Counting the vibrational levels of ¹²⁷I⁻–³He

Let ρ = r/(4.6 Å) > 0 be the scaled separation in ¹²⁷I⁻–³He, and u = 1/ρ. Without rotation, in cm⁻¹,

H = −B d²/dρ² + V, B = 0.2704, V = −29.4u⁴ + 25.4u⁶ − 163.9u⁸ + 219.9u¹⁰ − 88.4u¹² + 12.2u¹⁴.

B belongs to the reduced mass 2.946 daltons. V was fitted to counterpoise-corrected CCSD(T) energies in a diffuse triple-zeta basis from 4.0 to 7.8 Å (rms error 0.08% of the depth), so its coefficients are not the true long-range constants. The rounded numbers define H, whose continuum starts at 0.

Bound the number N of negative eigenvalues, and the scattering length of this model. All claims are about this model, not about experiment.

Bounds on the scattering length, and figures marked "at least" or "at most", are rounded outwards (lower ones down, upper ones up).

The substitution ψ(ρ) = ρφ(u) turns ⟨H⟩/B into ∫(φ′² + qφ²)du, where bound states have φ(0) = 0, and

q = V/(Bu⁴) ≈ −108.7 + 93.93u² − 606.1u⁴ + 813.2u⁶ − 326.9u⁸ + 45.12u¹⁰.

The long tail is now a finite well, since q ≥ 0 beyond u ≈ 1.12989. Bargmann's bound is the integral of u|q| over that well, about 69.4 − 38.27 + 210.2 − 270.03 + 110.87 − 16.28 = 65.89, so N ≤ 65.

The curve Au⁶ − Cu⁴ is solvable at zero energy, by u·exp(−√(A/B)u²/2) times Laguerre polynomials, and gains a level each time C/√(AB) passes 3, 7, 11, …. It lies under V for A = 38 and C = 64.22, as 34.82 − 12.6u² − 163.9u⁴ + 219.9u⁶ − 88.4u⁸ + 12.2u¹⁰ ≥ 0. Then C/√(AB) = 20.03, so N ≤ 5.

By Sturm's oscillation theorem, N is the number of nodes of the solution of φ″ = qφ that decays into the repulsive wall; it need not vanish at u = 0. Enclose q between staircases and integrate from a point beyond which q ≥ 0. The higher staircase, started with φ = 0, raises H and can only lose nodes. The lower one, started with φ′ = 0, can only gain them. On 8 steps of 0.15, with the phase 0.15√(−q) of each step in units of π:

u | q at most | phase | nodes so far | q at least | phase | nodes so far
1.2 to 1.05 | 72 | – | 0 | −62 | 0.38 | 0
1.05 to 0.9 | −61 | 0.37 | 0 | −124 | 0.53 | 1
0.9 to 0.75 | −123 | 0.53 | 1 | −134 | 0.55 | 1
0.75 to 0.6 | −120 | 0.52 | 1 | −134 | 0.55 | 2
0.6 to 0.45 | −108 | 0.50 | 2 | −121 | 0.53 | 2
0.45 to 0.3 | −104 | 0.49 | 2 | −109 | 0.50 | 3
0.3 to 0.15 | −104 | 0.49 | 3 | −107 | 0.49 | 3
0.15 to 0 | −106 | 0.49 | 3 | −109 | 0.50 | 4

These staircases give 3 ≤ N ≤ 4. Once the two counts agree, no level crosses zero between the staircases, and the scattering length −4.6φ′(0)/φ(0) Å lies between theirs. Starting from u = 1.6:

steps | N | scattering length (Å) | time
16 | 3 to 4 | no bound | 40 ms
64 | 3 | [−908, −119] | 200 ms
256 | 3 | [−285, −177] | 10 ms
1024 | 3 | [−232, −208] | 50 ms
4096 | 3 | [−222.0, −216.4] | 200 ms
16384 | 3 | [−219.9, −218.4] | 800 ms

So ¹²⁷I⁻–³He has exactly 3 vibrational levels in this model. Bargmann's integral is 22.0 times that, and the solvable curve has 2 too many. The semiclassical count, the integer part of ∫√(−q)du/π + 1/4 = 3.932, is right. Gribakin and Flambaum's estimate of the length is −47.9654 tan 3.4315730π = −219.68 Å, which is not excluded. Some other isotopes, with 16384 steps:

pair | B | semiclassical | N | scattering length (Å)
¹²⁷I⁻–⁴He | 0.2053 | 4.48 | 4 | [4.308, 4.390]

Gaps and ratios use the printed bounds unless stated. Intermediate decimals and uncertified values are each rounded from full precision.